When does a star of 10 + 3 relativistic bosons with masses 1 and 4 collapse?

In the 3D continuum, H = Σ √(pᵢ² + mᵢ²) − GΣ mᵢmⱼ/rᵢⱼ, with ħ = c = 1. The bosons are 10 of mass 1 (A) and 3 of mass 4 (B). Bound G*, the coupling beyond which H has no lower bound.

Final and intermediate bounds are rounded outwards (lower ones down, upper ones up), with each t rounded up. Gaps come from the printed bounds.

1. Sharing out the pairs. By Kato's inequality, √(p² + m²) ≥ |p| ≥ 2/(πr) about any point. Split each pair's attraction between its two ends, and call a particle's total its load. Then H ≥ 0 if G times every load is at most 2/π. In units of G, the strengths total 45 for AA, 48 for BB and 120 for AB.
Split evenly, each A carries (45 + 0.5·120)/10 = 10.5 and B carries (48 + 0.5·120)/3 = 36. So G* ≥ 2/(π·36) ≥ 0.01768.
If A takes 0.99 of AB, each A carries (45 + 0.99·120)/10 = 16.38 and B carries (48 + 0.01·120)/3 = 16.4. So G* ≥ 2/(π·16.4) ≥ 0.03881.

2. A collapsing state. √(p² + m²) ≤ |p| + m, and e^(−ar) has ⟨|p|⟩ = 8a/(3π). Clouds from e^(−ar) and e^(−br) have ⟨1/r₁₂⟩ = ab(a² + 3ab + b²)/(a + b)³, which is 5a/8 at a = b. Put A in e^(−λr) and B in e^(−3λr). The kinetic energy is at most the rest mass plus 152λ/(3π). The attraction is Gλ times 45·5·1/8 + 48·5·3/8 + 120·3·(1² + 3·3 + 3²)/4³ = 225. If that wins, ⟨H⟩ → −∞ as λ grows, so G* ≤ 152/(3π·225) ≤ 0.07168.

Result: 0.03881 ≤ G* ≤ 0.07168. Relative to the upper bound, 0.07168, the gaps are 75.3% (even split) and 45.9% (tuned split).

Below collapse, use √(p² + m²) ≥ t|p| + m√(1 − t²) with t ≥ πG·load/2, so that t|p| cancels each load. From above, ⟨√(p² + m²)⟩ ≤ √(⟨p²⟩ + m²). At G = 0.02, t = 0.515, 0.516 puts the lowest energy above 10·√(1 − 0.515²) + 12·√(1 − 0.516²) ≥ 18.850. Step 2's state at λ = 0.28 puts it below 10·√(0.28² + 1²) + 3·√(0.84² + 4²) − 0.02·0.28·225 ≤ 21.387, against the rest mass 22.

Second case. The bosons are 10 of mass 1 (A) and 3 of mass 10 (B).

1. Sharing out the pairs. In units of G, the strengths total 45 for AA, 300 for BB and 300 for AB.
Split evenly, each A carries (45 + 0.5·300)/10 = 19.5 and B carries (300 + 0.5·300)/3 = 150. So G* ≥ 2/(π·150) ≥ 0.00424.
If A takes all of AB, each A carries (45 + 300)/10 = 34.5 and B carries (300)/3 = 100. So G* ≥ 2/(π·100) ≥ 0.00636.

2. A collapsing state. Put A in a state so wide that only its rest mass counts and B in e^(−λr). The kinetic energy is at most the rest mass plus 24λ/(3π). The attraction is Gλ times 300·5·1/8 = 187.5. If that wins, ⟨H⟩ → −∞ as λ grows, so G* ≤ 24/(3π·187.5) ≤ 0.01359.

Result: 0.00636 ≤ G* ≤ 0.01359. Relative to the upper bound, 0.01359, the gaps are 68.8% (even split) and 53.2% (tuned split).

At G = 0.004, t = 0.217, 0.629 puts the lowest energy above 10·√(1 − 0.217²) + 30·√(1 − 0.629²) ≥ 33.083. Step 2's state at λ = 2.6 puts it below 10 + 3·√(2.6² + 10²) − 0.004·2.6·187.5 ≤ 39.048, against the rest mass 40.

Third case. The bosons are 10 of mass 2 (A) and 3 of mass 3 (B).

1. Sharing out the pairs. In units of G, the strengths total 180 for AA, 27 for BB and 180 for AB.
Split evenly, each A carries (180 + 0.5·180)/10 = 27 and B carries (27 + 0.5·180)/3 = 39. So G* ≥ 2/(π·39) ≥ 0.01632.
If A takes 0.65 of AB, each A carries (180 + 0.65·180)/10 = 29.7 and B carries (27 + 0.35·180)/3 = 30. So G* ≥ 2/(π·30) ≥ 0.02122.

2. A collapsing state. Put A in e^(−3λr) and B in e^(−4λr). The kinetic energy is at most the rest mass plus 336λ/(3π). The attraction is Gλ times 180·5·3/8 + 27·5·4/8 + 180·3·4·(3² + 3·3·4 + 4²)/7³ ≥ 789.13. If that wins, ⟨H⟩ → −∞ as λ grows, so G* ≤ 336/(3π·789.13) ≤ 0.04518.

Result: 0.02122 ≤ G* ≤ 0.04518. Relative to the upper bound, 0.04518, the gaps are 63.9% (even split) and 53.0% (tuned split).

At G = 0.01, t = 0.467, 0.472 puts the lowest energy above 20·√(1 − 0.467²) + 9·√(1 − 0.472²) ≥ 25.619. Step 2's state at λ = 0.13 puts it below 10·√(0.39² + 2²) + 3·√(0.52² + 3²) − 0.01·0.13·789.13 ≤ 28.486, against the rest mass 29.